A one-dimensional complex ABC with contact forces

The real line holds one particle A of mass 4 and charge −1, one particle B of mass 4 and charge 1 and one particle C of mass 5 and charge 1. H = Σpᵢ²/2mᵢ + Σgᵢⱼδ(xᵢ − xⱼ) over three pairs (ħ = 1), with the charges' products g(AB) = −1, g(AC) = −1 and g(BC) = 1. Is ABC stable, and where is the bottom E of its spectrum?

Decimal bounds, including those on the margin of stability, are rounded outwards (lower ones down, upper ones up). Percentages come from the printed bounds.

A pair of reduced mass μ has the cusp exp(−κ|x|), with κ = −μg: κ(AB) = 1 × 2 = 2, κ(AC) = 1 × 20/9 = 20/9 and κ(BC) = −1 × 20/9 = −20/9. So AB is bound at −½ × 2 × 1 = −1 and AC is bound at −½ × 20/9 × 1 = −10/9.

Hall–Post: the internal kinetic energy is the sum of the pairs' relative ones with weights (mᵢ + mⱼ)/13, and each weight divides that pair's energy. Dropping the BC repulsion leaves E ≥ −1/(8/13) − (10/9)/(9/13) = −2093/648 ≥ −3.2300.

Barta: E is at least the least Hψ/ψ of any positive ψ. The product ψ of the three cusps cancels every δ, and decays in each gap at the rate a = Σκ of the pairs spanning it. With vᵢ = −∂ᵢ ln ψ/mᵢ, the three orderings up to reflection have
ordering | a | v | Hψ/ψ = −Σ½mv²
ABC | 38/9, 0 | −19/18, 19/18, 0 | −361/162 − 361/162 = −361/81
ACB | 38/9, −2/9 | −19/18, 8/9, −1/18 | −361/162 − 160/81 − 1/162 = −341/81
BAC | −2/9, 0 | 1/18, −1/18, 0 | −1/162 − 1/162 = −1/81
The least value, in ABC, proves E ≥ −361/81 ≥ −4.4568. The rate between B and AC is −2/9, so ψ is not normalizable and is no trial state.

The v need not be a gradient. Squaring ∂ᵢ + mᵢvᵢ proves E ≥ −max Σ½mv² whenever the separation speeds of two neighbours, before and after their exchange, add up to at least −2g: 2 for AB, 2 for AC and −2 for BC. The optimum rounds to this, with v reversed and negated in mirror images.
ordering | v | Σ½mv²
ABC | −0.69, 0.69, 0 | 1.9044
ACB | −0.73, 0.58, 0 | 1.9068
BAC | −0.69, −0.07, 0.62 | 1.923
In ACB, for instance, AC has 1.31 + 0.69 = 2 with CAB and CB has −0.58 − 0.69 = −1.27 with ABC. Hence E ≥ −1.923.

For an upper bound, let the rate in a gap depend freely on the two groups that it separates: a = 3.6 for A–BC, 1.2 for B–AC and 1.5 for C–AB.
ordering | probability | v | Σ½mv² | contacts Σga
ABC | 0.1905 | −0.9, 0.525, 0.3 | 2.396 | −3.6 + 1.5 = −2.1
ACB | 0.2381 | −0.9, 0.48, 0.3 | 2.376 | −3.6 + 1.2 = −2.4
BAC | 0.5714 | −0.3, −0.075, 0.3 | 0.4163 | −1.2 − 1.5 = −2.7
The unrounded entries give E ≤ −1.2542, and sums of 3, 8 and 24 such functions give −1.3407, −1.4025 and −1.4155 (0.55 s).

Against E ≤ −1.4155, relative gaps are 128% for Hall–Post, 215% for Barta and 35% for the unrounded v, whose bound is −1.9113 (9 ms). Dropping the BC repulsion lowers that to −2.283. Uncertified, the optimum's multipliers (and the trial state) give probability 0.327 (0.491) to BAC, 0.345 (0.282) to ACB and 0.328 (0.227) to ABC, while ⟨δ⟩ is 1.81 (1.45) for AB, 2.01 (1.78) for AC and under 0.01 (0.41) for BC.

Thresholds are −10/9 for B + AC, −1 for C + AB and 0 for A + BC. So ABC is stable, by at least 0.3043 and at most 0.8002, against B + AC.